The scattering length of the potential e^(−r) + 4r e^(−4r) in the s wave, bounded by its Born series

In the continuum in three dimensions, H = −∇² + g v(r) (ħ = 1, mass ½), with v(r) = e^(−r) + 4r e^(−4r). At zero energy and ℓ = 0 the radial function R approaches 1 − a/r. How tightly do N Born terms confine a at g = −1.04 and g = 30, and what changes with v multiplied by e^(−r)?

Bounds are rounded outwards (lower ones down, upper ones up), as is the limit on the eigenvalues x, but coefficients in formulas go to the nearest. Percentages, except shares of μ, come from the printed numbers.

Expand r R = Σ(−g)ⁿfₙ from the free solution f₀ = r. Later orders are bounded and solve −fₙ₊₁″ = v fₙ with fₙ₊₁(0) = 0. Then a = m₀g − m₁g² + m₂g³ − …, with mₙ = fₙ₊₁(∞).

v f₀ = r e^(−r) + 4r²e^(−4r)
f₁ = 67/32 − (2 + r)e^(−r) − (3/32 + r/4 + r²/4)e^(−4r)
m₀ = 67/32 = 2.09375
v f₁ = 67e^(−r)/32 − (2 + r)e^(−2r) + 67r e^(−4r)/8 − (3/32 + 33r/4 + 17r²/4)e^(−5r) − (3r/8 + r² + r³)e^(−8r)
f₂ = 3648657/2560000 − 67e^(−r)/32 + (3/4 + r/4)e^(−2r) − (67/256 + 67r/128)e^(−4r) + (3531/20000 + 233r/500 + 17r²/100)e^(−5r) + (15/4096 + 37r/2048 + 7r²/256 + r³/64)e^(−8r)
m₁ = 3648657/2560000 ≈ 1.425257
m₂ ≈ 1.068337, m₃ ≈ 0.8126885, m₄ ≈ 0.6199047, m₅ ≈ 0.4731064, m₆ ≈ 0.3611100

These are moments of a positive measure μ on the eigenvalues x of the Birman–Schwinger kernel K = √v (−∇²)⁻¹ √v, and a = ∫ g dμ/(1 + gx). Here Tr K = 9/8 = 1.125 and Tr K² = 78437/128000 ≈ 0.61279, which exceeds each x², so 0 < x < 1/1.27. For g > −1.27, Jensen's inequality for dμ shows that (67g/32)/(1 + 0.680720g) is below a for repulsion and above it for attraction. For x dμ it gives a ≤ 67g/32 − 1.42526g²/(1 + 0.749575g). For (1 − 1.27x)dμ, whose mean is (m₁ − 1.27m₂)/(m₀ − 1.27m₁) ≈ 0.241364, it gives a ≥ 0.409066g/(1 + 0.241364g) + 1.68468g/(1 + 100g/127). With m₀m₂ − m₁² ≈ 0.20547, m₀m₃ − m₁m₂ ≈ 0.17891 and m₁m₃ − m₂² ≈ 0.016946, the two-point Gauss rule sharpens the first formula to (67g/32 + 0.397834g²)/(1 + 0.870730g + 0.0824726g²). Decimals are shown rounded, while these formulas, the Born sums and the bounds use unrounded ones. The tables use such rules for N moments, fixing nodes at the ends of the range as needed (Radau, Lobatto), and gaps are relative to a as found by direct integration.

At g = −1.04 the sector has no bound state, since 1.04 < 1.27:
N | Born sum | lower | upper | gap
1 | −2.178 | −12.03 | −2.17 | 103%
2 | −3.719 | −10.69 | −7.45 | 34%
3 | −4.921 | −10.25 | −9.17 | 11%
4 | −5.872 | −9.95 | −9.514 | 4.6%
5 | −6.626 | −9.583 | −9.52843 | 0.57%
6 | −7.224 | −9.5323 | −9.529177 | 0.033%
7 | −7.700 | −9.529257 | −9.52919184 | 0.00068%
Direct integration (uncertified) gives −9.52919222, so the four-term sum misses by 38% and the Gauss rule by 0.16%.

At g = 30 the series diverges, its radius being below m₀/m₁ ≈ 1.469:
N | Born sum | lower | upper | gap
1 | 62.81 | 2.55 | 62.9 | 1320%
2 | −1220 | 2.93 | 10.72 | 171%
3 | 27630 | 3.54 | 8.20 | 102%
4 | −630700 | 4.15 | 7.22 | 67%
5 | 1.443×10⁷ | 4.19 | 4.89 | 15%
6 | −3.305×10⁸ | 4.501 | 4.86 | 7.9%
7 | 7.567×10⁹ | 4.505 | 4.580 | 1.6%
Direct integration (uncertified) gives 4.556, so the upper bound has 87% of the slack at N = 4.

With v multiplied by e^(−r):
v f₀ = r e^(−2r) + 4r²e^(−5r)
f₁ = 721/2500 − (1/4 + r/4)e^(−2r) − (24/625 + 16r/125 + 4r²/25)e^(−5r)
m₀ = 721/2500 = 0.2884
m₁ ≈ 0.05609237, m₂ ≈ 0.01199805, m₃ ≈ 0.002601423
Now Tr K = 157/500 = 0.314 and Tr K² = 8474511/171500000 ≈ 0.049414, so 0 < x < 1/4.4. For g > −4.4, 0.0639107g/(1 + 0.0793619g) + 0.224489g/(1 + 5g/22) ≤ a ≤ 721g/2500 − 0.0560924g²/(1 + 0.213898g). At g = −1.04 that is −0.37818 ≤ a ≤ −0.377962, around the integrated −0.37803382, a gap of 0.058% instead of 11%. The Gauss rule (721g/2500 + 0.0148868g²)/(1 + 0.246114g + 0.00626577g²) gives a ≤ −0.37803317. Numerically, the largest x is 1/4.599 instead of 1/1.310, and its share of μ 88% instead of 87%.